Cutting indole into fragments: lower bounds in the Hubbard model

The molecule is C₈H₇N, with the SMILES c1ccc2[nH]ccc2c1. Its nine heavy atoms, numbered in that order, have one π orbital each, and the 10 bonds are 1–2–…–9, 1–9 and 4–8. The Hamiltonian is H = −t Σ hᵢⱼ + Σ εᵢnᵢ + U Σ nᵢ↑nᵢ↓, where hᵢⱼ = Σσ (c†ᵢσ cⱼσ + h.c.) hops along a bond. Here t = 1 and U = 4, so energies are in units of t. The site energy εᵢ is −3.5 on nitrogen 5, and 0 elsewhere.

We bound E₀, the lowest energy of this finite lattice model with 10 π electrons, using interacting pieces of at most six atoms.

Bounds are rounded outwards (lower ones down, upper ones up, after a tiny safety margin that can shift even round values). Gaps and percentages come from the printed numbers.

From above, the best determinant found, which breaks spin symmetry with |n↑ − n↓| up to 0.78, gives −7.337 and a Lanczos vector of spin 0 over 15,876 determinants gives E₀ ≤ −8.455, with a hopping energy of −9.55. For a lower bound, put xᵢ = nᵢ − 1 and qᵢ = xᵢ²/2. Since Σxᵢ = 1, the on-site terms equal 4Σqᵢ − 3.5x₅ − 1.5, and any multiple μ(Σxᵢ − 1) can be subtracted. If H is cut into pieces, E₀ is at least the sum of their lowest eigenvalues, each taken over all electron numbers N and spins S (Anderson's bound).

Start with the bonds. Each term is shared equally among those of the 10 pieces that contain it. Here μ = 1.8, which leaves a constant of 0.3. Like pieces share a row.

piece | how many | N, S | energy ≥
−h₁₂ + 2(q₁ + q₂) − 0.9(x₁ + x₂) | 4 | 2, 0 | −1.23607
−h₃₄ + 2q₃ + (4/3)q₄ − 0.9x₃ − 0.6x₄ | 3 | 2, 0 | −1.34258
−h₄₅ + (4/3)q₄ + 2q₅ − 0.6x₄ − 2.65x₅ | 1 | 3, 1/2 | −2.10952
−h₄₈ + (4/3)(q₄ + q₈) − 0.6(x₄ + x₈) | 1 | 2, 0 | −1.44152
−h₅₆ + 2(q₅ + q₆) − 2.65x₅ − 0.9x₆ | 1 | 3, 1/2 | −2.10377

So E₀ ≥ 0.3 − 4×1.23607 − 3×1.34258 − 2.10952 − 1.44152 − 2.10377 = −14.32683. The pieces' ground states disagree: ⟨q₄⟩ is 0.087 in {4, 5} but 0.171 in {4, 8} (the trial state has 0.136). Moving a little of a term to the piece where it contributes the higher energy raises the sum.

The next table tunes the shares, then adds a free-electron piece that spans the whole graph (its minimum is −Σ|one-electron levels|), and then lets overlapping pieces trade terms Sᵢ·Sⱼ, xᵢxⱼ and longer hops that cancel in the sum. Each entry has its own tuned μ.

pieces | how many | atoms in each | equal | tuned | free piece | trades | gap/hopping energy | seconds
bonds | 10 | 2 | −14.327 | −13.987 | −11.947 | −11.947 | 37% | 1.1
stars (an atom and its neighbours) | 9 | 3–4 | −10.431 | −9.566 | −9.561 | −9.408 | 10% | 2.0
connected triples | 13 | 3 | −11.006 | −10.054 | −9.977 | −9.870 | 15% | 3.1
pentagons and hexagons | 2 | 5–6 | −9.211 | −9.119 | −9.109 | −9.080 | 6.5% | 2.8
connected sets of four | 19 | 4 | −10.643 | −9.212 | −9.212 | −9.010 | 5.8% | 11
bonds with all their neighbours | 10 | 4–6 | −10.105 | −9.060 | −9.060 | −8.855 | 4.2% | 13

For the bonds with all their neighbours, the three steps remove 63%, 0% and 12% of the equal shares' gap. The connected sets of four end above the pentagons and hexagons, although the latter have up to six atoms.

Here is a whole certificate on the bonds with all their neighbours, with the shares from the column “tuned” rounded. Here μ = 0.41, which leaves a constant of −1.09. A piece's slack is its mean in the trial state less its bound.

piece | copies | N, S | energy ≥ | slack
−0.21h₁₂ − 0.48h₂₃ − 0.25h₃₄ + 0.2q₁ + 1.58q₂ + 1.85q₃ + 0.11q₄ − 0.09x₁ − 0.15x₂ − 0.21x₃ − 0.1x₄ | 1 | 5, 1/2 | −0.647 | 0.076
−0.58h₁₂ − 0.35h₁₉ − 0.29h₂₃ + 2.2q₁ + 1.97q₂ + 0.24q₃ + 0.36q₉ − 0.18x₁ − 0.21x₂ − 0.17x₃ − 0.16x₉ | 1 | 4, 0 | −0.847 | 0.080
−0.21h₁₂ − 0.39h₁₉ − 0.15h₈₉ + 1.41q₁ + 0.2q₂ + 0.04q₈ + 1.3q₉ − 0.07x₁ − 0.06(x₂ + x₈) − 0.09x₉ | 1 | 4, 0 | −0.518 | 0.058
−0.26h₁₉ − 0.36h₄₈ − 0.34h₇₈ − 0.65h₈₉ + 0.19(q₁ + q₄) + 0.26q₇ + 2.63q₈ + 2.16q₉ − 0.07(x₁ + x₇) − 0.06x₄ − 0.25x₈ − 0.15x₉ | 1 | 6, 0 | −1.004 | 0.138
−0.23h₂₃ − 0.33h₃₄ − 0.14h₄₅ − 0.09h₄₈ + 0.25q₂ + 1.49q₃ + 0.81q₄ + 0.31q₅ + 0.06q₈ + 0.01x₂ − 0.07x₃ − 0.03x₄ − 0.21x₅ + 0.04x₈ | 1 | 5, 1/2 | −0.552 | 0.064
−0.3h₃₄ − 0.72h₄₅ − 0.24h₄₈ − 0.44h₅₆ + 0.26q₃ + 2.02q₄ + 2.44q₅ + 0.14q₆ − 0.01q₈ − 0.01(x₃ + x₈) − 0.21x₄ − 2.66x₅ − 0.07x₆ | 1 | 6, 0 | −2.216 | 0.084
−0.12h₃₄ − 0.14h₄₅ − 0.31h₄₈ − 0.16h₇₈ − 0.2h₈₉ + 0.16q₃ + 0.87q₄ + 0.25q₅ + 0.05q₇ + 1.35q₈ + 0.18q₉ + 0.05x₃ − 0.01(x₄ + x₇ + x₉) − 0.16x₅ − 0.09x₈ | 1 | 7, 1/2 | −0.585 | 0.069
0.01(q₅ + q₆) − 0.01x₅ | 1 | 3, 1/2 | −0.006 | 0.003
0.01q₇ + 0.02q₈ | 1 | 2, 0 or 2, 1 | −0.001 | 0.005
−0.56h₅₆ − h₆₇ − 0.5h₇₈ + 0.99q₅ + 3.85q₆ + 3.68q₇ − 0.09q₈ − 0.87x₅ − 0.34x₆ − 0.33x₇ − 0.04x₈ | 1 | 4, 0 | −1.615 | 0.048

So E₀ ≥ −1.09 − 0.647 − 0.847 − 0.518 − 1.004 − 0.552 − 2.216 − 0.585 − 0.006 − 0.001 − 1.615 = −9.081. The slacks add up to 0.625, which is this certificate's gap up to rounding, and 22% of that lies in the piece on {1, 4, 7, 8, 9}. The best entry in the table of all the cuts gives −8.855 ≤ E₀ ≤ −8.455.